Bound states of a network with nine attractive vertices and one lead

The wires are AB, AC, CM, DF, EG, GH, HI, HK, KL, LM of length 1; AD, BM, CE, GJ, LN of length 2. A half-infinite lead starts at A. A continuous ψ has the energy ∫ψ′² + Σαψ(vertex)², with α = −2 at B, D, E, F, H, J, K, L and M; α = 0 at A, C, G, I and N. Count the levels λ = −κ² below the continuum, and bound them.

Bounds on λ and κ are rounded outwards (lower ones down, upper ones up), and for the supersolution κ coth κℓ is rounded down and κ/sinh κℓ up. Percentages and factors come from the printed bounds, and are rounded up.

For given vertex values, named after the vertices, the least energy is approached with ψ linear on the wires and nearly constant on the leads:

5A²/2 − B²/2 + 5C²/2 − D²/2 − E²/2 − F² + 5G²/2 + H² + I² − 3J²/2 + L²/2 + M²/2 + N²/2 − 2AB − 2AC − AD − BM − CE − 2CM − 2DF − 2EG − 2GH − GJ − 2HI − 2HK − 2KL − 2LM − LN
= −(F + D)² + (1/2)(D − A)² + (I − H)² − (3/2)(J + G/3)² + (1/2)(N − L)² + 2(A − B/2 − C/2)² − (B + C/2 + M/2)² + (9/4)(C − 2E/9 − M/3)² − (11/18)(E + 18G/11 + 3M/11)² + (142/33)(G − 33H/142 + 9M/142)² − (33/142)(H + 142K/33 − 3M/11)² + (142/33)(K − 33L/142 − 9M/142)² − (33/142)(L + 151M/33)² + (178/33)M².

With six negative squares, there are exactly six negative levels.

Cutting every wire at its midpoint lowers all levels, and forcing ψ = 0 at a vertex's neighbours raises the lowest. Either way, each attractive vertex is left at the centre of a star, whose κ solves one equation.

vertex | cut star | pinned star
B, D, E | κ[tanh(κ/2) + tanh(κ)] = 2, κ ≤ 1.362 | κ[coth(κ) + coth(2κ)] = 2, κ ≥ 0.742
F | κ[tanh(κ/2)] = 2, κ ≤ 2.4 | κ[coth(κ)] = 2, κ ≥ 1.91
H | κ[3 tanh(κ/2)] = 2, κ ≤ 1.223 | unbound: Σ1/ℓ = 3 ≥ 2
J | κ[tanh(κ)] = 2, κ ≤ 2.066 | κ[coth(2κ)] = 2, κ ≥ 1.99
K | κ[2 tanh(κ/2)] = 2, κ ≤ 1.544 | unbound: Σ1/ℓ = 2 ≥ 2
L, M | κ[2 tanh(κ/2) + tanh(κ)] = 2, κ ≤ 1.107 | unbound: Σ1/ℓ = 5/2 ≥ 2

So −5.76 ≤ λ₁ ≤ −3.96.

For given vertex values, the least energy plus κ²∫ψ² is a quadratic form. Its matrix Q has the diagonal α + κ×(leads) + Σκ coth κℓ and the off-diagonals −κ/sinh κℓ. At κ = 2.07, (κ coth κℓ, κ/sinh κℓ) is (2.136, 0.531) for ℓ = 1; (2.071, 0.066) for ℓ = 2. Rounded down and applied to (1, 1, 1, 5, 1, 20, 1, 1, 1, 1, 1, 1, 1, 1), Q gives

A: 8.413×1 − 0.531×(1 + 1) − 0.066×5 = 7.021
B: 2.207×1 − 0.531×1 − 0.066×1 = 1.61
C: 6.343×1 − 0.531×(1 + 1) − 0.066×1 = 5.215
D: 2.207×5 − 0.066×1 − 0.531×20 = 0.349
E: 2.207×1 − 0.066×1 − 0.531×1 = 1.61
F: 0.136×20 − 0.531×5 = 0.065
G: 6.343×1 − 0.531×(1 + 1) − 0.066×1 = 5.215
H: 4.408×1 − 0.531×(1 + 1 + 1) = 2.815
I: 2.136×1 − 0.531×1 = 1.605
J: 0.071×1 − 0.066×1 = 0.005
K: 2.272×1 − 0.531×(1 + 1) = 1.21
L: 4.343×1 − 0.531×(1 + 1) − 0.066×1 = 3.215
M: 4.343×1 − 0.066×1 − 0.531×(1 + 1) = 3.215
N: 2.071×1 − 0.066×1 = 2.005

Such a positive vector with no negative row (a supersolution) makes Q positive semidefinite, so λ₁ ≥ −4.2849. In general Q has one negative pivot for each level below −κ². Take the pivots from A to N.

At κ = 2.062 they are 8.38, 2.16, 6.29, 2.19, 2.19, 0.00015, 6.19, 4.34, 2.06, 0.062, 2.19, 4.19, 4.21, 2.06, and at 2.061 the negative one is F's −0.0010, so −4.2519 ≤ λ₁ ≤ −4.2477.
At κ = 2 they are 8.15, 2.04, 6.11, 2.08, 2.08, −0.072, 6.00, 4.17, 2.00, 0.00044, 2.07, 4.00, 4.02, 2.00, and at 1.999 the negative ones are F's −0.073 and J's −0.00056, so −4.0000 ≤ λ₂ ≤ −3.9960.
At κ = 1.163 they are 5.18, 0.475, 3.86, 0.587, 0.587, −1.69, 2.91, 2.02, 1.09, −0.835, 0.415, 0.453, 0.199, 0.192, and at 1.162 the negative ones are F's −1.7, J's −0.84 and N's −0.17, so −1.3526 ≤ λ₃ ≤ −1.3502.
At κ = 0.945 they are 4.50, 0.104, 3.12, 0.214, 0.242, −4.23, 0.470, 0.250, −1.71, −0.326, 8.74, 1.47, 0.0084, 0.737, and at 0.944 the negative ones are F's −4.3, I's −3.3, J's −0.44 and M's −0.021, so −0.8931 ≤ λ₄ ≤ −0.8911.
At κ = 0.924 they are 4.43, 0.070, 2.92, 0.157, 0.207, −5.62, −0.104, 9.10, 1.19, −0.907, 0.522, 0.059, −2.32, 0.299, and at 0.923 the negative ones are F's −5.7, G's −0.14, J's −0.91, L's −0.033 and N's −0.56, so −0.8538 ≤ λ₅ ≤ −0.8519.
At κ = 0.546 they are 3.43, −0.483, 2.76, −0.241, −0.280, 2.85, 6.12, 1.14, 0.305, −1.36, −2.62, 1.22, 0.217, 0.0095, and at 0.545 the negative ones are B's −0.48, D's −0.24, E's −0.28, J's −1.4, K's −2.6 and N's −0.0081, so −0.2982 ≤ λ₆ ≤ −0.2970.

Against those upper bounds, κ² of the deepest cut stars overstates the binding energies by at most 36%, 6.9%, 77%, a factor of 2.1, a factor of 2.2 and a factor of 6.3, and the supersolution, with κ set just above the numerical ground state's, overstates the first by at most 0.88%.

With R the inverse of the zero-energy form's matrix, changing one α by −1/Rᵥᵥ makes that form singular, and a level passes through zero.

vertex | α | Rᵥᵥ | the count becomes
A | 0 | 51/178 | 7 for α < −178/51 ≈ −3.49
B | −2 | −155/178 | 5 for α ≥ −132/155 ≈ −0.852
C | 0 | 65/178 | 7 for α < −178/65 ≈ −2.74
D | −2 | 407/178 | 7 for α < −992/407 ≈ −2.44
E | −2 | −171/178 | 5 for α ≥ −164/171 ≈ −0.959
F | −2 | 229/178 | 7 for α < −636/229 ≈ −2.78
G | 0 | 33/178 | 7 for α < −178/33 ≈ −5.39
H | −2 | −75/178 | 5 for α ≥ 28/75 ≈ 0.373
I | 0 | 103/178 | 7 for α < −178/103 ≈ −1.73
J | −2 | −115/178 | 5 for α ≥ −52/115 ≈ −0.452
K | −2 | 33/178 | 7 for α < −244/33 ≈ −7.39
L | −2 | −75/178 | 5 for α ≥ 28/75 ≈ 0.373
M | −2 | 33/178 | 7 for α < −244/33 ≈ −7.39
N | 0 | 281/178 | 7 for α < −178/281 ≈ −0.633